Charge transfer with three strictly correlated electrons on 8 sites of a square lattice

A finite lattice model has three electrons, at most one per site. The sites are A (1,0), B (2,0), C (3,0), D (0,1), E (1,1), F (2,1), G (3,1), H (0,2):

    A B C
  D E F G
  H

The Coulomb pair energy 60/r is rounded to w = 60, 42, 30, 27, 21, 20, 19, 17 at squared distances r² = 1, 2, 4, 5, 8, 9, 10, 13. For 0 ≤ x ≤ 0.7 the mean occupations are ρ = A 0.5, B 0.4, C x, D 0.7 − x, E 0.7 − x, F 0.1 + x, G 0.3, H 0.3. A plan is a mixture of configurations (lists of occupied sites) with these means, and V(x) is the least mean repulsion of any plan.

The pair energies are
   B  C  D  E  F  G  H
A 60 30 42 60 42 27 27
B    60 27 42 60 42 21
C       19 27 42 60 17
D          60 30 20 60
E             60 30 42
F                60 27
G                   19

Lower bounds. For a potential u on the sites, let c be the least of repulsion minus summed u over the 56 configurations. Averaging over a plan gives V(x) ≥ c + Σ u_i ρ_i(x), a line of slope u_C + u_F − u_D − u_E. Each u below is optimal at the stated x, and a configuration that attains c is in brackets.
1. At x = 0, u = (47, 23, 0, 40, 68, 29, 4, 16) has c = 114 − 116 = −2 (ADF) and Σuρ = 117.2 − 79x, so V ≥ 115.2 − 79x.
2. At x = 0.7, u = (28, 76, 54, 5, 32, 80, 54, 0) has c = 114 − 162 = −48 (ACF) and Σuρ = 94.5 + 97x, so V ≥ 46.5 + 97x.
3. Lines 1 and 2 cross at x ≈ 0.39, where u = (40, 44, 18, 17, 43, 40, 11, 0) has c = 91 − 75 = 16 (ACD) and Σuρ = 86.9 − 2x, so V ≥ 102.9 − 2x.
4. Lines 1 and 3 cross at x ≈ 0.16, where u = (32, 29, 9, 21, 49, 34, 9, 0) has c = 117 − 90 = 27 (ACE) and Σuρ = 82.7 − 27x, so V ≥ 109.7 − 27x.
5. Lines 2 and 3 cross at x ≈ 0.57, where u = (30, 42, 18, 7, 32, 40, 14, 0) has c = 114 − 88 = 26 (ACF) and Σuρ = 67.3 + 19x, so V ≥ 93.3 + 19x.
6. Lines 1 and 4 cross at x ≈ 0.11, where u = (35, 32, 9, 24, 52, 34, 9, 0) has c = 117 − 96 = 21 (ACE) and Σuρ = 89.6 − 33x, so V ≥ 110.6 − 33x.
7. Lines 3 and 4 cross at x ≈ 0.27, where u = (34, 33, 11, 18, 44, 34, 9, 0) has c = 91 − 63 = 28 (ACD) and Σuρ = 79.7 − 17x, so V ≥ 107.7 − 17x.
8. Lines 3 and 5 cross at x ≈ 0.46, where u = (32, 44, 18, 9, 34, 40, 12, 0) has c = 114 − 90 = 24 (ACF) and Σuρ = 71.3 + 15x, so V ≥ 95.3 + 15x.
9. Lines 3 and 7 cross at x = 0.32, where u = (38, 41, 15, 18, 44, 38, 9, 0) has c = 91 − 71 = 20 (ACD) and Σuρ = 85.3 − 9x, so V ≥ 105.3 − 9x.
10. Lines 3 and 8 cross at x ≈ 0.45, where u = (40, 44, 18, 17, 42, 40, 12, 0) has c = 91 − 75 = 16 (ACD) and Σuρ = 86.5 − x, so V ≥ 102.5 − x.
11. Lines 3 and 9 cross at x ≈ 0.34, where u = (38, 42, 16, 17, 43, 38, 9, 0) has c = 91 − 71 = 20 (ACD) and Σuρ = 84.3 − 6x, so V ≥ 104.3 − 6x.

Upper bounds. At both ends, and wherever the highest line changes, a plan attains it:
x = 0: 0.3 BDE + 0.2 ADG + 0.2 AEH + 0.1 ADF + 0.1 BEH + 0.1 DEG costs 0.3·129 + 0.2·89 + 0.2·129 + 0.1·114 + 0.1·105 + 0.1·110 = 115.2.
Lines 1 and 6, x = 4.6/46 = 0.1: 0.3 BEH + 0.2 ADF + 0.2 ADG + 0.1 AEG + 0.1 BDE + 0.1 CDE costs 0.3·105 + 0.2·114 + 0.2·89 + 0.1·117 + 0.1·129 + 0.1·106 = 107.3.
Lines 6 and 4, x = 0.9/6 = 0.15: 0.3 BEH + 0.25 ADF + 0.2 ADG + 0.1 BEG + 0.1 CDE + 0.05 ACE costs 0.3·105 + 0.25·114 + 0.2·89 + 0.1·114 + 0.1·106 + 0.05·117 = 105.65.
Lines 4 and 7, x = 2/10 = 0.2: 0.3 BEH + 0.2 ADF + 0.2 ADG + 0.1 ACE + 0.1 BEG + 0.1 CDF costs 0.3·105 + 0.2·114 + 0.2·89 + 0.1·117 + 0.1·114 + 0.1·91 = 104.3.
Lines 7 and 9, x = 2.4/8 = 0.3: 0.3 BEG + 0.2 ACD + 0.2 AFH + 0.1 ADF + 0.1 BEH + 0.1 CDF costs 0.3·114 + 0.2·91 + 0.2·96 + 0.1·114 + 0.1·105 + 0.1·91 = 102.6.
Lines 9 and 11, x = 1/3: 0.3 BEG + 4/15 AFH + 0.2 ACD + 0.1 CDF + 1/15 BDF + 1/30 ACE + 1/30 BEH costs 0.3·114 + (4/15)·96 + 0.2·91 + 0.1·91 + (1/15)·117 + (1/30)·117 + (1/30)·105 = 102.3.
Lines 11 and 3, x = 1.4/4 = 0.35: 0.3 BEG + 0.25 AFH + 0.15 ACD + 0.1 BDF + 0.1 CDF + 0.05 ACE + 0.05 ACH costs 0.3·114 + 0.25·96 + 0.15·91 + 0.1·117 + 0.1·91 + 0.05·117 + 0.05·74 = 102.2.
Lines 3 and 10, x = 0.4: 0.3 BEG + 0.2 AFH + 0.1 ACD + 0.1 ACF + 0.1 ACH + 0.1 BDF + 0.1 CDF costs 0.3·114 + 0.2·96 + 0.1·91 + 0.1·114 + 0.1·74 + 0.1·117 + 0.1·91 = 102.1.
Lines 10 and 8, x = 7.2/16 = 0.45: 0.25 BEG + 0.2 ACF + 0.15 ACH + 0.15 AFH + 0.1 BDF + 0.1 CDF + 0.05 BDG costs 0.25·114 + 0.2·114 + 0.15·74 + 0.15·96 + 0.1·117 + 0.1·91 + 0.05·89 = 102.05.
Lines 8 and 5, x = 2/4 = 0.5: 0.3 ACF + 0.2 BEG + 0.1 ACH + 0.1 AFH + 0.1 BDG + 0.1 BFH + 0.1 CDF costs 0.3·114 + 0.2·114 + 0.1·74 + 0.1·96 + 0.1·89 + 0.1·108 + 0.1·91 = 102.8.
Lines 5 and 2, x = 46.8/78 = 0.6: 0.5 ACF + 0.2 BGH + 0.1 BEG + 0.1 BFH + 0.1 CDF costs 0.5·114 + 0.2·82 + 0.1·114 + 0.1·108 + 0.1·91 = 104.7.
x = 0.7: 0.5 ACF + 0.2 BGH + 0.1 BCF + 0.1 BFG + 0.1 CFH costs 0.5·114 + 0.2·82 + 0.1·162 + 0.1·162 + 0.1·86 = 114.4.
Mixing neighbouring plans attains it in between, so V is exact throughout. Its greatest sag below its end-to-end chord is 12.64, and relative to that the largest gap was 140% with 2 lines, 22% with 3, 19% with 4, 5.7% with 5 or 6, 1.4% with 7, 1.3% with 8, 0.37% with 9 and 0.23% with 10.

At a kink two potentials are optimal, so their difference stops a combination of counts n from fluctuating:
x | slope | in every optimal plan
0.1 | −79 → −33 | 25n(BC) + 21n(FG) + 4n(A) = 25, and also n(ABC) = 1
0.15 | −33 → −27 | n(CFGH) = 1
0.2 | −27 → −17 | 4n(B) + 2n(AC) − 3n(D) − 5n(E) = −1, and also n(DE) = 1
0.3 | −17 → −9 | 2n(B) + n(ACF) = 2
1/3 | −9 → −6 | n(BC) − n(DE) = 0
0.35 | −6 → −2 | n(DEH) = 1
0.4 | −2 → −1 | n(G) − n(E) = 0
0.45 | −1 → 15 | n(ADE) = 1
0.5 | 15 → 19 | 2n(G) + n(CFH) = 2
0.6 | 19 → 97 | 21n(FG) + 19n(C) + 18n(B) + n(EH) = 40, and also n(BC) = 1
For any bias b between 19 and 97, V(x) − bx is least at x = 0.6.